A dilute three-dimensional Bose gas with three repulsive steps

Spinless bosons fill space, with ħ = mass = 1 and a pair potential v(r) that is 100 up to r = 0.2, 25 up to r = 0.4, 1 up to r = 1 and 0 beyond. We bound the ground-state energy per particle, e, in the thermodynamic limit, at the densities n = 0.00001, n = 5×10⁻⁷, n = 5×10⁻¹⁰ and n = 2×10⁻¹⁵.

Bounds on e are rounded outwards (lower ones down, upper ones up), and the gaps between them come from the printed numbers. Each k² is rounded down.

Solve ∇²f = vf outwards, with sinh(κr)/r and cosh(κr)/r, κ = √v: κ = 10 gives f′/f = 5.373 at r = 0.2, κ = 5 gives f′/f = 2.997 at r = 0.4 and κ = 1 gives f′/f = 0.5267 at r = 1. Matching 1 − a/r gives the scattering length a = 0.5267/1.5267 = 0.3450. Energies marked * are in units of the dilute limit, 2πna. The mean field would give e* ≤ 3.030.

Dyson's lemma. If −∇²f + vf = k²f has f > 0 and f′ ≥ 0 up to R, then integrating along rays in the other particles' Voronoi cells gives H ≥ k²X/2, where X counts the particles with a neighbour within R. The others form a packing, so their share is at most √2/(nR³) (Hales), and e ≥ k²(1 − share)/2.

From above, take such an f with f′(b) just above 0, scaled to 1 from b on. Its product over pairs has e = (n/2)∫g(v − ½∇²ln f) (Jackson–Feenberg). The bracket is nonnegative, and as f ≤ 1 the pair distribution obeys g ≤ f²/(1 − h)², with h = n∫(1 − f²). So e ≤ e₂/(1 − h)², where e₂ = (n/2)∫(f′² + vf²).

Quantity | n = 0.00001 | n = 5×10⁻⁷ | n = 5×10⁻¹⁰ | n = 2×10⁻¹⁵
na³ | 4.11×10⁻⁷ | 2.05×10⁻⁸ | 2.05×10⁻¹¹ | 8.21×10⁻¹⁷
R | 66 | 180 | 1900 | 120000
k² | 0.00000363 | 1.78×10⁻⁷ | 1.5×10⁻¹⁰ | 5.98×10⁻¹⁶
packed share | 0.492 | 0.485 | 0.412 | 0.409
e* ≥ | 0.0425 | 0.0422 | 0.0406 | 0.0407
b | 20 | 60 | 600 | 40000
h | 0.00351 | 0.00157 | 0.000156 | 2.78×10⁻⁶
e₂* | 1.0210 | 1.00694 | 1.0007 | 1.0000
e* ≤ | 1.0283 | 1.0102 | 1.0011 | 1.0001

Cells (Lieb–Yngvason). In Neumann cells of side ℓ, keep a share η of the kinetic energy, with gap Δ = ηπ²/(2ℓ²), and turn the rest into UX, with U = (1 − η)k²/2. In the constant state |0⟩ of p particles, let q be the chance that a pair is within R, and q₀ ≤ 1 its value without walls. Then ⟨X⟩ ≥ x = p(q/q₀)(1 − (1 − q₀)^(p−1)), and counting pairs gives ⟨X²⟩/⟨X⟩ ≤ w = min(p, p(p − 1)q[2 + (p − 2)(4q₀ + (p − 3)q)]/x). Since X ≥ X|0⟩⟨0|X/⟨X⟩, the cell's energy Eₚ is at least the smaller root of E² − (Δ + Uw)E + ΔUx, and E₁ = 0. If Eₚ ≥ μp − c up to a p at which Eₚ ≥ μp, superadditivity extends that to all p, and e ≥ μ − c/(nℓ³). The tables show a few p, and their x, w and Eₚ* use unrounded inputs.

n = 0.00001: ℓ = 66, R = 21, k² = 0.000115 and η = 0.27 give Δ* = 14.1, U* = 1.94 and q = 0.09168. Take μ* = 0.4659.
p | 2 | 6 | 10
x | 0.1834 | 2.102 | 4.951
w | 2.000 | 6.000 | 10.00
Eₚ* | 0.2830 | 2.469 | 4.701
Eₚ* − μ*p | −0.6488 | −0.3264 | 0.042
The worst of all p ≤ 10 is p = 2, so e* ≥ 0.4659 − 0.6488/2.87496, which certifies 0.240.

n = 5×10⁻⁷: ℓ = 200, R = 51, k² = 0.00000789 and η = 0.24 give Δ* = 27.3, U* = 2.77 and q = 0.05121. Take μ* = 0.59231.
p | 2 | 3 | 10 | 17
x | 0.1024 | 0.2966 | 3.516 | 8.572
w | 2.000 | 2.360 | 9.295 | 17.00
Eₚ* | 0.23731 | 0.67567 | 5.6016 | 10.080
Eₚ* − μ*p | −0.94731 | −1.10126 | −0.3215 | 0.01073
The worst of all p ≤ 17 is p = 3, so e* ≥ 0.59231 − 1.10126/4, which certifies 0.316.

n = 5×10⁻¹⁰: ℓ = 2800, R = 400, k² = 1.61×10⁻⁸ and η = 0.16 give Δ* = 92.9, U* = 6.24 and q = 0.01034. Take μ* = 1.015.
p | 2 | 5 | 11 | 21 | 31
x | 0.02069 | 0.2031 | 1.077 | 3.875 | 8.095
w | 2.000 | 2.249 | 3.363 | 7.248 | 14.04
Eₚ* | 0.1139 | 1.112 | 5.775 | 18.83 | 31.49
Eₚ* − μ*p | −1.9161 | −3.963 | −5.39 | −2.485 | 0.025
The worst of all p ≤ 31 is p = 11, so e* ≥ 1.015 − 5.39/10.976, which certifies 0.523.

n = 2×10⁻¹⁵: ℓ = 290000, R = 18000, k² = 1.77×10⁻¹³ and η = 0.057 give Δ* = 771, U* = 19.2 and q = 0.0009332. Take μ* = 1.564.
p | 2 | 24 | 48 | 116 | 183
x | 0.001866 | 0.5095 | 2.057 | 11.76 | 28.42
w | 2.000 | 2.547 | 4.212 | 15.32 | 36.22
Eₚ* | 0.03422 | 9.327 | 37.49 | 202.1 | 392.0
Eₚ* − μ*p | −3.09378 | −28.209 | −37.582 | 20.676 | 105.788
The worst of all p ≤ 183 is p = 48, so e* ≥ 1.564 − 37.582/48.778, which certifies 0.793.

Result | n = 0.00001 | n = 5×10⁻⁷ | n = 5×10⁻¹⁰ | n = 2×10⁻¹⁵
e* ≥, cells reoptimized for Temple's Ux(Δ − Uw)/(Δ − Ux) | 0.210 | 0.282 | 0.507 | 0.790
best gap/upper bound | 77% | 69% | 48% | 21%